Delsarte–Yudin bounds for 71 particles on the sphere S² with the dome-shaped repulsion max(0, 1 − (r/1.4)²)²

N = 71 classical particles lie on the unit sphere in ℝ³, and r is the chord between two. The energy E sums max(0, 1 − (r/1.4)²)² over all 2485 pairs, and E₀ is its minimum. Particles may coincide.

Bounds are rounded outwards (lower ones down, upper ones up). Gaps and the slack on the trial come from the printed bounds, and shares of the slack are rounded so that they add up.

Write max(0, 1 − (r/1.4)²)² as f(t), with t = x·y = 1 − r²/2. The zonal polynomials of S² are P₁ = t, P₂ = (3t² − 1)/2, P₃ = (5t³ − 3t)/2, P₄ = (35t⁴ − 30t² + 3)/8, P₅ = (63t⁵ − 70t³ + 15t)/8, … By the addition theorem, each structure factor S_k = 1 + (2/71) Σ_pairs P_k(t) is a sum of squares. For h = Σ c_k P_k,
E = 2520.5 c₀ − 35.5 h(1) + Σ_pairs (f − h) + 35.5 Σ_(k≥1) c_k S_k,
so E₀ ≥ 2520.5 c₀ − 35.5 h(1) if h ≤ f and c₁, c₂, … ≥ 0. Numerically f = 0.163 + 0.370 P₁ + 0.334 P₂ + 0.152 P₃ + 0.00390 P₄ − 0.0297 P₅ − 0.00211 P₆ + 0.0121 P₇ + … The negative P₅ term rules out h = f.

Linear programs find h, and interval arithmetic proves h ≤ f. The dual optimum (uncertified) gives a particle w partners at each contact point t, and its first negative S_k shows the least degree worth trying next. Up to degree 1 nothing beats h = 0 noticeably.
degree | t (w) with w ≥ 0.01 | f(t) | lower bound | next S_k ≤ −0.002 (k ≤ 30) | seconds
2 | −1 (17.5), 0.314 (52.5) | 0, 0.09 | 167 | S₃ = −37 | 0.04
3 | −0.73 (24.1), 0.227 (38.1), 1 (7.9) | 0, 0.045, 1 | 340.77 | S₇ = −3.3 | 0.04
7 | −0.766 (21.2), −0.434 (1.9), 0.2 (38.5), 1 (8.4) | 0, 0, 0.034, 1 | 342.55 | S₁₁ = −1.4 | 0.05
11 | −0.758 (22), −0.307 (1.3), 0.189 (30.2), 0.254 (8.2), 1 (8.3) | 0, 0, 0.03, 0.057, 1 | 342.73 | – | 0.06

The best of 300 descents puts the particles on 9 sites, to within r = 0.02: 4 sites holding 9, 2 sites holding 8, 1 site holding 7 and 2 sites holding 6. Pairs of sites lie at t = −0.766 (×2), −0.740 (×2), −0.733 (×4), −0.708 (×4), −0.558 (×2), −0.378 (×1), 0.087 (×2), 0.096 (×1), 0.147 (×2), 0.201 (×4), 0.342 (×4), 0.351 (×4), 0.413 (×4). Its S_k start 0.0088, 0.00012, 0.039, 3.4, 27, 5.4, 0.14. Its verified energy gives 342.73 ≤ E₀ ≤ 347.45. Random positions average 405.88, so the correlation energy (the amount that the upper bound saves) is 58.43. Relative to the correlation energy, the gap is 309% at degree 2, 11% at 3, 8.4% at 7 and 8.1% at 11.

A short certificate is exactly
h = 0.14996 + 0.3518 P₁ + 0.3073 P₂ + 0.1513 P₃ + 0.0121 P₆ + 0.0274 P₇,
with h ≤ f proved on 16 subintervals. It has h(1) = 0.99986 against f(1) = 1, so E₀ ≥ 342.47. Its slack on the trial is 4.98. From unrounded values, the S_k supply 56.4% of that, including S₁ (2.2%), S₃ (4.2%), S₆ (47.2%) and S₇ (2.8%). The table shares out the rest, assigning the trial's pairs to the nearest local minimum of f − h.
t | P₁, P₂, P₃, P₆, P₇ | f | h | pairs | share of slack
−0.765 | −0.765, 0.378, 0.028, −0.321, 0.096 | 0 | −0.00003 | 778 | 4.3%
−0.434 | −0.434, −0.217, 0.447, 0.322, −0.071 | 0 | −0.00002 | 120 | 1.7%
0.199 | 0.199, −0.441, −0.279, −0.083, −0.293 | 0.03336 | 0.03335 | 1336 | 36.9%
1 | 1, 1, 1, 1, 1 | 1.00000 | 0.99986 | 251 | 0.7%

The same h gives E₀ ≥ 0.07498N² − 0.49993N for every N.
N | lower | trial's sites × occupancy | upper
69 | 322.48 | 3×9 + 3×8 + 3×6 | 327.30
70 | 332.40 | 3×9 + 3×8 + 1×7 + 2×6 | 337.38
71 | 342.47 | 4×9 + 2×8 + 1×7 + 2×6 | 347.45
72 | 352.70 | 5×9 + 1×8 + 1×7 + 2×6 | 357.88
73 | 363.07 | 6×9 + 1×7 + 2×6 | 368.19

Must particles come close? If all pairs have r ≥ r₀, h ≤ f is only needed there, and degree 30 gives E ≥ 343.30 for r₀ = 0.05, E ≥ 346.00 for r₀ = 0.1 and E ≥ 359.1 for r₀ = 0.2. The last exceeds the upper bound, so every ground state has a pair with r < 0.2.